Bose–Hubbard model on the square tube at filling 1

Each site of the infinite square tube (four legs, joined by a ring of rungs at every step) holds any number of bosons, n = b†b. A site has 2 leg bonds and 2 rung bonds.
H = −Σ_leg K_ij − Σ_rung K_ij + Σ u_i, with K_ij = b_i†b_j + h.c. and u = 4n(n − 1).
Bound e, the lowest energy per site at mean density ⟨n⟩ = 1.

Bounds and percentage ranges are rounded outwards (lower ends down, upper ends up). Gaps and other percentages come from the printed numbers.

Anderson's bound writes H as a sum of overlapping cluster Hamiltonians h, each at least its lowest level. Single bonds need no chemical potential here. Each h conserves N = Σ n, so small N can be diagonalized (levels at or near the minimum are rounded down, to certified floors). For the tail of large N, h is bounded by a sum of one-site floors, since ±K_ij ≤ n_i + n_j.
A leg bond has h = −K₁₂ + ¼(u₁ + u₂). On |1, 1⟩, |2, 0⟩ (symmetrized) it is [0, −2; −2, 2]. For N = 0…2 the lowest levels are 0, −1, −1.2361. For whole n the floor is n² − 2n ≥ n − 2 on each end, so h ≥ N − 4, which is at least −1 from N = 3 on.
A rung bond has the same h as a leg bond.
So e ≥ −1.2361 − 1.2361 ≥ −2.473.

For the star of bonds around a site, let h be 0.6u − 1.01n at the centre, plus the mean of 0.2u + 0.05n − K over its 2 leg neighbours, plus the mean of 0.2u + 0.05n − K over its 2 rung neighbours. For N = 0…9 the lowest levels are 0, −1.618, −2.212, −2.579, −2.765, −2.7676, −2.56, −2.15, −1.549, −0.757. For whole n the floor is 2.4n² − 5.41n ≥ n − 4.01 on the centre, 0.4n² − 0.875n ≥ n − 2.15 on each of 2 tips and 0.4n² − 0.875n ≥ n − 2.15 on each of 2 tips, so h ≥ N − 12.61, which is at least −2.61 from N = 10 on. The stars add up to H with u replaced by u − 0.91n, so e ≥ 0.91 − 2.7676 ≥ −1.858.

Trial states bound e from above. The best Gutzwiller product of one-site states that was found has probabilities P(0), P(1), … ≈ 0.197, 0.618, 0.174, 0.011, <0.001, … with |⟨b⟩| = 0.89. From its unrounded amplitudes, on-site energy 1.6731 and hopping −3.1847 give e ≤ −1.511. Products of clusters of 2 sites, holding 1/2 of the rung bonds, give −1.534. Matrix-product states of bond dimension 2, 4, 8 and 12 give −1.587, −1.615, −1.637 and −1.641.

In the table, a cluster's bonds first have equal weights within a class, each with its share of its ends. Then each u, n and bond gets its own weight. The chemical potential is optimized for every entry. Sectors up to the listed N are certified one by one, on symmetric states, which hold the lowest level by Perron–Frobenius. A double star is a bond and every bond that touches it. 'With all neighbours' adds every adjacent site, and all bonds among them. Gaps from the reweighted bounds to −1.641 are relative to T = 3.22, the size of the hopping energy in the matrix-product state.
clusters | sites | N ≤ | states in the largest sector | e ≥ (equal) | e ≥ (reweighted) | gap | seconds
bonds | 2, 2 | 24 | 13 | −2.473 | −2.473 | 26% | 0.2
4-rings | 4, 4 | 8 | 45 | −2.033 | −1.989 | 11% | 0.2
stars | 5 | 9 | 245 | −1.872 | −1.858 | 6.7% | 0.4
two 4-rings on one bond | 6, 6, 6 | 11 | 2184 | −1.863 | −1.835 | 6.0% | 3
double stars | 8, 8 | 17 | 58773 | −1.796 | −1.763 | 3.8% | 73
bonds with all neighbours | 8, 8 | 17 | 88605 | −1.793 | −1.760 | 3.7% | 100
sections 2 sites long | 8 | 14 | 7812 | −1.799 | −1.799 | 4.9% | 0.9

Once averaged over the lattice's symmetries, a state has the same ⟨n⟩, ⟨u⟩ and ⟨K⟩ throughout each class, and reweighting exploits that. The optimum of the equally weighted bonds with all neighbours has these uncertified averages:
part | averages | its best share of the class's u or K
α: 2 sites of degree 4 | ⟨n⟩ = 1.00, ⟨u⟩ = 1.54 | 0.29
β: 2 sites of degree 1 | ⟨n⟩ = 0.99, ⟨u⟩ = 1.27 | 0.04
γ: 4 sites of degree 2 | ⟨n⟩ = 1.00, ⟨u⟩ = 1.45 | 0.11
1 leg bond α–α | ⟨K⟩ = 1.59 | 0.23
2 leg bonds α–β | ⟨K⟩ = 1.64 | 0.19
4 rung bonds α–γ | ⟨K⟩ = 1.60 | 0.41
2 leg bonds γ–γ | ⟨K⟩ = 1.70 | 0.05
δ: 2 sites of degree 4 | ⟨n⟩ = 1.00, ⟨u⟩ = 1.53 | 0.36
ε: 4 sites of degree 2 | ⟨n⟩ = 1.00, ⟨u⟩ = 1.43 | 0.14
ζ: 2 sites of degree 2 | ⟨n⟩ = 1.00, ⟨u⟩ = 1.42 | 0.06
1 rung bond δ–δ | ⟨K⟩ = 1.59 | 0.28
4 leg bonds δ–ε | ⟨K⟩ = 1.62 | 0.53
2 rung bonds δ–ζ | ⟨K⟩ = 1.60 | 0.24
2 rung bonds ε–ε | ⟨K⟩ = 1.68 | 0.05
1 rung bond ζ–ζ | ⟨K⟩ = 1.69 | 0.02
After reweighting, ⟨u⟩ = 1.51 on sites, ⟨K⟩ = 1.64 on leg bonds and ⟨K⟩ = 1.63 on rung bonds. Leaving the weights of n, of u or of the bonds unoptimized gives −1.769, −1.788 or −1.790. With all weights free, also making equivalent sites agree on every P(n) up to n = 4 adds nothing visible. Thus −1.760 ≤ e ≤ −1.641, and the Gutzwiller bound is too high by 4.0% to 7.8% of T.

With the hopping scaled by s, using reweighted sections 2 sites long:
s | e ≥ | Gutzwiller e ≤ | its largest |⟨b⟩|
1/4 | −0.097 | 0.000 | 0
1/2 | −0.426 | −0.165 | 0.67
3/4 | −1.029 | −0.759 | 0.83
5/4 | −2.644 | −2.337 | 0.92
3/2 | −3.529 | −3.205 | 0.94
2 | −5.365 | −5.014 | 0.96
As e is concave in s, the true hopping energy at s = 1 is at least (−5.365 + 1.641)/1 = −3.724 and at most (−1.641 + 1.029)/0.25 = −2.448.